Ising network of six spins with a mode that reaches two spins

With Pauli matrices X, Y, Z, and no cut-off on the quanta, whose energy is the unit,
H = h + a†a + gV(a + a†), g = 1,
h = X₁ + X₂ + X₃ + X₄ + X₅ + X₆ − 0.5(Z₁Z₂ + Z₂Z₃ + Z₂Z₄ + Z₂Z₅ + Z₂Z₆ + Z₃Z₄ + Z₄Z₅ + Z₅Z₆),
V = Z₁ + Z₃.
Enclose the lowest energy E.

Bounds are rounded outwards (lower ones down, upper ones up). Gaps come from the printed numbers.

h has the lowest level −6.720. With |A|² = A†A, dropping |a + gV|² leaves h − V² ≥ −9.857, where
V² = 2 + 2Z₁Z₃.
The bound ignores the commutators
C = [h, V] = −2i(Y₁ + Y₃),
D = [V, C] = −4(X₁ + X₃),
C†C = 8 + 8Y₁Y₃.

Eigenstates have ⟨[H, Va]⟩ = ⟨(C − V)a − gV²⟩ = 0. Adding cg times this and its adjoint turns the square into |a + g(1 − c)V − gcC|², and leaves h − g²[(1 + c²)V² − c(1 − c)D + c²C†C]. Its lowest level, a lower bound on E for any c, is at least −9.752 at c = 0.03, −9.702 at 0.05, −9.642 at 0.1, −9.718 at 0.15 and −9.966 at 0.2 (near the best of eleven values tried, 30 ms in all). For c = 0.1 the operator is
h − 1.01V² + 0.09D − 0.01C†C = −2.1 + 0.64(X₁ + X₃) + X₂ + X₄ + X₅ + X₆ − 0.5(Z₁Z₂ + Z₂Z₃ + Z₂Z₄ + Z₂Z₅ + Z₂Z₆ + Z₃Z₄ + Z₄Z₅ + Z₅Z₆) − 0.08Y₁Y₃ − 2.02Z₁Z₃.

The adiabatic bound works with the coordinate q = (a + a†)/2 instead. The zero-point energy of an oscillator of frequency κ gives a†a ≥ (1 − κ²)q² − (1 − κ)/2, and what is left can be minimized at each q. The lowest level of h + 2qV is concave in q, so it lies above its chords, and its slope is at most 4 in size. At q = 0, ±0.4, …, ±2.4 it is at least −6.72, −7.596, −8.971, −10.459, −11.992, −13.548, −15.116. With κ = 0.05 the worst piece is −5.768 − 3.89q + 0.9975q² − 0.475, at q ≈ 1.950, so E ≥ −10.036. A finer and wider grid gives −10.035 at κ = 0.05, and a coherent state at q = 2 gives E ≤ −9.547.

Ritz gives −7.591 with 1 quantum, −8.233 with 2, −9.017 with 4, −9.510 with 8 and −9.5604518 with 16. From below, E ≥ x if every 64×64 pivot Fₙ = h + n − x − (n + 1)g²VFₙ₊₁⁻¹V is positive, where a completed square shows Fₙ ≥ n/2 for large n. With that and Ritz at 34 quanta, E is in [−9.5604592, −9.5604591] (0.2 s). Relative to the shift from h's level (≈ 2.84) the gaps are 10% (square), 2.9% (commutator) and 17% (adiabatic).

uncertified means | h | V² | D | C†C
lowest level at c = 0 | −6.24 | 3.62 | 4.09 | 4.91
at c = 0.1 | −5.95 | 3.83 | 2.64 | 5.58
Ritz state, with ⟨a†a⟩ ≈ 3.8 | −5.76 | 3.89 | 1.82 | 8.00

As g varies, with the lower bounds on the left:
g | square | commutator (c) | adiabatic (κ) | E | coherent state
0.25 | −6.871 | −6.824 (0.2) | −6.873 (0.75) | [−6.792, −6.791] | −6.719
0.5 | −7.371 | −7.210 (0.2) | −7.369 (0.3) | [−7.093, −7.092] | −6.955
0.75 | −8.337 | −8.101 (0.15) | −8.404 (0.1) | [−7.969, −7.968] | −7.932
1 | −9.857 | −9.642 (0.1) | −10.035 (0.05) | [−9.561, −9.560] | −9.547
1.5 | −14.601 | −14.472 (0.05) | −14.934 (0.05) | [−14.439, −14.438] | −14.436
2 | −21.490 | −21.411 (0.03) | −21.893 (0) | [−21.394, −21.393] | −21.392